Driven two-photon Jaynes–Cummings model with a Stark term and a Kerr term: bounds on ⟨σz⟩

A doublet (σz = ±1, σ₊ = σ₋† = |↑⟩⟨↓|) couples to an untruncated oscillator a. In units of a's quantum,
H = a†a + 2.5σz − 0.5σz a†a + 0.1a†²a² + 0.3(a²σ₊ + a†²σ₋) + 1.5(σ₊ + σ₋).
Enclose ⟨σz⟩ in the lowest of the states that H connects to |0,↓⟩ (no quanta).

Bounds are rounded outwards (lower ones down, upper ones up), and pivots are rounded down. Widths come from the printed numbers.

a²σ₊ annihilates |0,↓⟩, and σ₊ and a†²σ₋ alternately generate |0,↓⟩, |0,↑⟩, |2,↓⟩, |2,↑⟩, |4,↓⟩, …. In this chain d(n) = ⟨n|H|n⟩ and β(n) = ⟨n−1|H|n⟩², counting sites from 0.
|2j,↓⟩: d(2j) = 2j − 2.5 + 0.5(2j) + 0.1(2j)(2j−1) = 0.4j² + 2.8j − 2.5, β(2j) = 0.09(2j)(2j−1).
|2j,↑⟩: d(2j+1) = 2j + 2.5 − 0.5(2j) + 0.1(2j)(2j−1) = 0.4j² + 0.8j + 2.5, β(2j+1) = 2.25.
Thus d = −2.5, 2.5, 0.7, 3.7, 4.7, 5.7, 9.5, 8.5, … and β = 0, 2.25, 0.18, 2.25, 1.08, 2.25, 2.7, 2.25, ….

The lowest state is a trial state for H + εσz, whose lowest level therefore obeys E(ε) ≤ E(0) + ε⟨σz⟩. So E(0) is needed from above, and E(±ε) from below. The state ψ = (100, −28, 4, −1) has Σψ² = 10801 and Σdψ² = −25000 + 1960 + 11.2 + 3.7 = −23025.1, and the links subtract 2(2800√2.25 + 112√0.18 + 4√2.25) ≥ 8507, so ⟨H⟩ ≤ (−23025.1 − 8507)/10801 ≤ −2.9193. Its own value of σz, (−10000 + 784 − 16 + 1)/10801 ≈ −0.855, is no bound.

For ε = 0.05, d(2j) = 0.4j² + 2.8j − 2.55 and d(2j+1) = 0.4j² + 0.8j + 2.55. For any weight q > 0, a link can lower the energy by at most qψ(n)² + (β/q)ψ(n−1)², by a completed square. So H ≥ diag R, with R(n) = d(n) − q(n) − β(n+1)/q(n+1) and q(0) = 0. The weights q(2j) = 1.6(2j) and q(2j+1) = 6.25 give
R(2j) = 0.4j² + 2.8j − 2.55 − 1.6(2j) − 0.36 = 0.4j² − 0.4j − 2.91,
R(2j+1) = 0.4j² + 0.8j + 2.55 − 6.25 − 0.05625(2j+1) = 0.4j² + 0.6875j − 3.75625.
Beyond site 3, R(n) ≥ R(4) = −2.11 ≥ x = −2.9624, so there the pivots of H − x, eliminated inwards by p(n) = d(n) − x − β(n+1)/p(n+1), are at least q(n). From q(4) = 6.4, rounding down:
p(3): 6.7124 − 1.08/6.4 → 6.5436
p(2): 3.6124 − 2.25/6.5436 → 3.2685
p(1): 5.5124 − 0.18/3.2685 → 5.4573
p(0): 0.4124 − 2.25/5.4573 → 0.0001
All are positive, so E(0.05) ≥ −2.9624.

For ε = −0.05, d(2j) = 0.4j² + 2.8j − 2.45 and d(2j+1) = 0.4j² + 0.8j + 2.45. The same q gives R(2j) = 0.4j² − 0.4j − 2.81 and R(2j+1) = 0.4j² + 0.6875j − 3.85625. Beyond site 3, R(n) ≥ R(4) = −2.01 ≥ x = −2.8769, and from q(4) = 6.4:
p(3): 6.5269 − 1.08/6.4 → 6.3581
p(2): 3.6269 − 2.25/6.3581 → 3.273
p(1): 5.3269 − 0.18/3.273 → 5.2719
p(0): 0.4269 − 2.25/5.2719 → 0.0001
So E(−0.05) ≥ −2.8769.

Hence ⟨σz⟩ ≥ (−2.9624 + 2.9193)/0.05 = −0.862 and ⟨σz⟩ ≤ (−2.9193 + 2.8769)/0.05 = −0.848. With more digits in the energies:
last site kept | ε | lower | upper | width/range of σz
1 | ±0.1 | −0.900 | −0.809 | 0.046
1 | ±0.01 | −1.26 | −0.45 | 0.41
1 | ±0.001 | −4.90 | 3.19 | 4.0
3 | ±0.1 | −0.8597 | −0.8501 | 0.0048
3 | ±0.01 | −0.8566 | −0.8534 | 0.0016
3 | ±0.001 | −0.866 | −0.844 | 0.011
6 | ±0.1 | −0.8596 | −0.8502 | 0.0047
6 | ±0.01 | −0.85549 | −0.85455 | 4.7e-4
6 | ±0.001 | −0.855067 | −0.854973 | 4.7e-5

The curvature −E″(0) ≈ 0.093 adds about 0.093|ε| to the width at small ε, while errors in the energies are divided by |ε|. From the row with last site 6 and ε = ±0.001, −0.855067 ≤ ⟨σz⟩ ≤ −0.854973.